Handy–Bessis bounds for the potential −3/r − 0.1r³ + 0.5r⁴ (five dimensions, ℓ = 0)

A particle in five dimensions has H = p² + V(r), with V = −3/r − 0.1r³ + 0.5r⁴ and ħ = 2m = 1. Its angular momentum is ℓ = 0. Bound the lowest level of this sector, E₀.

Bounds, including derived ones, are rounded outwards (lower ones down, upper ones up). Widths come from the printed numbers.

The reduced radial function u obeys −u″ + Uu = Eu, with U = 2r⁻² − 3r⁻¹ − 0.1r³ + 0.5r⁴, and vanishes at the origin like r². The lowest state has no node, so μₜ = ∫rᵗ Gu dr, with G = r², are the moments of a positive measure. For a test function Gh, (H − E)Gh = GR with
  R = −h″ − 4r⁻¹h′ + (0.5r⁴ − 0.1r³ − 3r⁻¹ − E)h.
At E = E₀, ∫GRu dr = 0. Taking h = rᵗ gives
  0.5μₜ₊₄ − 0.1μₜ₊₃ − Eμₜ − 3μₜ₋₁ − t(t + 3)μₜ₋₂ = 0
With μ₀ = 1, in terms of E, μ₁, μ₋₁, μ₂ and μ₃,
  μ₄ = 2E + 6μ₋₁ + 0.2μ₃
  μ₅ = 6 + 0.4E + 2Eμ₁ + 9.2μ₋₁ + 0.04μ₃
  μ₆ = 21.2 + 0.08E + 6μ₁ + 0.4Eμ₁ + 1.84μ₋₁ + 2Eμ₂ + 0.008μ₃
  μ₇ = (2650 + 10E + 23250μ₁ + 50Eμ₁ + 230μ₋₁ + 3750μ₂ + 250Eμ₂ + μ₃ + 1250Eμ₃)/625

Their Hankel matrix must be positive, also when weighted by r⁻¹. For instance,
  μ₂μ₄ − μ₃² = 2Eμ₂ + 0.2μ₂μ₃ + 6μ₂μ₋₁ − μ₃² ≥ 0
  μ₃μ₅ − μ₄² = −4E² + 6μ₃ − 0.4Eμ₃ − 24Eμ₋₁ + 2Eμ₁μ₃ + 6.8μ₃μ₋₁ − 36μ₋₁² ≥ 0
Where that fails, some h has R > 0, which the integral above forbids at E₀. At E = 1.4,
  h = r² − 4.5r + 5.4
  h′ = 2r − 4.5
  h″ = 2
  R = 0.5r⁶ − 2.35r⁵ + 3.15r⁴ − 0.54r³ − 1.4r² + 3.3r − 4.06 + 1.8r⁻¹
R is positive for r > 0, with minimum 0.31 at r ≈ 0.822. As h > 0 too, the local energy E + R/h exceeds E, and E₀ > 1.4 (Barta).
At E = 3.3,
  h = r⁴ − 5.3r³ + 4r² + 18r − 25.8
  h′ = 4r³ − 15.9r² + 8r + 18
  h″ = 12r² − 31.8r + 8
  R = 0.5r⁸ − 2.75r⁷ + 2.53r⁶ + 8.6r⁵ − 18r⁴ + 17.07r³ − 25.3r² + 24r − 8.86 + 5.4r⁻¹
R is positive for r > 0, with minimum 0.25 at r ≈ 1.50. Here h changes sign at r ≈ 2.10. Kept only where h < 0, so that hR < 0, the test function is a trial state of energy below E, so E₀ < 3.3.
The table has the best bounds found as more moments are used, each with an exactly checked h. Diagonalization guides the search for E. The interval's width is relative to the first excitation energy in this sector, E₁ − E₀ ≈ 6.85.

moments up to | matrix size | E₀ | width | seconds
r⁴ | 3 | none | — | 0.01
r⁶ | 4 | ≥ 1.7 | — | 0.02
r⁸ | 5 | [2.12, 3.07] | 0.14 | 0.03
r¹⁰ | 6 | [2.54, 2.73] | 0.028 | 0.03
r¹² | 7 | [2.581, 2.619] | 0.0055 | 0.04
r¹⁴ | 8 | [2.6001, 2.6077] | 0.0011 | 0.05
r¹⁶ | 9 | [2.6027, 2.6042] | 2.2×10⁻⁴ | 0.06
r²⁰ | 11 | [2.603487, 2.603530] | 6.3×10⁻⁶ | 0.09
r²⁴ | 13 | [2.6035074, 2.6035088] | 2.0×10⁻⁷ | 0.1

With moments up to r¹⁰: without the matrix weighted by r⁻¹, only E₀ ≥ 2.52 is found. Any positive factor may multiply both the measure and the test function, which changes the recursion. With moments up to r¹⁰, and factors scaled to the diagonalized state's size:

factor | E₀ | width
exp(−r) | [2.52, 2.69] | 0.025
exp(−2r) | [2.50, 2.66] | 0.023
exp(−6r) | [2.46, 3.4] | 0.14
exp(−0.3r²) | [2.578, 2.626] | 0.0070
exp(−r²) | [2.593, 2.6054] | 0.0018
exp(−2r²) | [−34.4, 3.3] | 5.5

With the factor exp(−r²),
  R = −h″ + (4r − 4r⁻¹)h′ + (0.5r⁴ − 0.1r³ − 4r² + 10 − 3r⁻¹ − E)h
  0.5μₜ₊₄ − 0.1μₜ₊₃ − 4μₜ₊₂ + [2(2t + 5) − E]μₜ − 3μₜ₋₁ − t(t + 3)μₜ₋₂ = 0
At E = 2.5,
  h = r⁴ − 10r³ + 50r² − 55r + 73
  h′ = 4r³ − 30r² + 100r − 55
  h″ = 12r² − 60r + 100
  R = 0.5r⁸ − 5.1r⁷ + 22r⁶ + 7.5r⁵ − 134.5r⁴ + 14.7r³ + 485r² − 602.5r + 212.5 + r⁻¹
R is positive for r > 0, with minimum 0.57 at r ≈ 0.910. Also h > 0, so E₀ > 2.5.
At E = 2.7,
  h = r⁴ − 3r³ − 1.4r² + 3.9r − 12
  h′ = 4r³ − 9r² − 2.8r + 3.9
  h″ = 12r² − 18r − 2.8
  R = 0.5r⁸ − 1.6r⁷ − 4.4r⁶ + 14.09r⁵ + 22.51r⁴ − 75.3r³ + 7.58r² + 102.27r − 85.3 + 20.4r⁻¹
R is positive for r > 0, with minimum 0.13 at r ≈ 1.29. Here h changes sign at r ≈ 3.38, so E₀ < 2.7.

moments up to | E₀ with this factor | width | seconds
r⁴ | none | — | 0.01
r⁶ | [2.0, 3.9] | 0.28 | 0.02
r⁸ | [2.52, 2.67] | 0.022 | 0.03
r¹⁰ | [2.593, 2.6054] | 0.0018 | 0.03
r¹² | [2.60337, 2.6051] | 2.5×10⁻⁴ | 0.04
r¹⁴ | [2.60342, 2.60360] | 2.6×10⁻⁵ | 0.06
r¹⁶ | [2.603492, 2.6035119] | 2.9×10⁻⁶ | 0.08
r²⁰ | [2.60350780, 2.60350807] | 3.9×10⁻⁸ | 0.1

E₀ is concave in the coefficient of r⁴ in V, with slope ⟨r⁴⟩. The same method gives E₀ ≥ 2.4449749 at 0.45 and E₀ ≥ 2.7517246 at 0.55. The chords to E₀ ≤ 2.60350807 at 0.5 put ⟨r⁴⟩ in [2.96, 3.18], and diagonalization gives 3.06.

Let E* be the lowest level for ℓ = 1. With test functions r³ exp(−r²) h,
  R = −h″ + (4r − 6r⁻¹)h′ + (0.5r⁴ − 0.1r³ − 4r² + 14 − 3r⁻¹ − E)h
  0.5μₜ₊₄ − 0.1μₜ₊₃ − 4μₜ₊₂ + [2(2t + 7) − E]μₜ − 3μₜ₋₁ − t(t + 5)μₜ₋₂ = 0
  μ₄ = −28 + 2E + 6μ₋₁ + 8μ₂ + 0.2μ₃
  μ₅ = 0.4 + 0.4E − 36μ₁ + 2Eμ₁ + 13.2μ₋₁ + 1.6μ₂ + 8.04μ₃
  μ₆ = −195.92 + 16.08E − 1.2μ₁ + 0.4Eμ₁ + 50.64μ₋₁ + 20.32μ₂ + 2Eμ₂ + 3.208μ₃
At E = 5.5,
  h = r² − 1.3r + 2.4
  h′ = 2r − 1.3
  h″ = 2
  R = 0.5r⁶ − 0.75r⁵ − 2.67r⁴ + 4.96r³ + 6.9r² − 19.25r + 10.3 + 0.6r⁻¹
R is positive for r > 0, with minimum 0.29 at r ≈ 1.25. Also h > 0, so E* > 5.5.
At E = 6.01,
  h = r⁴ − 4r³ + 3.4r² − 2r − 6.6
  h′ = 4r³ − 12r² + 6.8r − 2
  h″ = 12r² − 24r + 6.8
  R = 0.5r⁸ − 2.1r⁷ − 1.9r⁶ + 14.66r⁵ + 7.29r⁴ − 74.3r³ + 56.766r² + 61.82r − 94.334 + 31.8r⁻¹
R is positive for r > 0, with minimum 0.065 at r ≈ 0.845. Here h changes sign at r ≈ 3.34, so E* < 6.01.
Moments up to r²⁰ put E* in [5.97152599, 5.97152633], and E* − E₀ in [3.36801792, 3.36801853].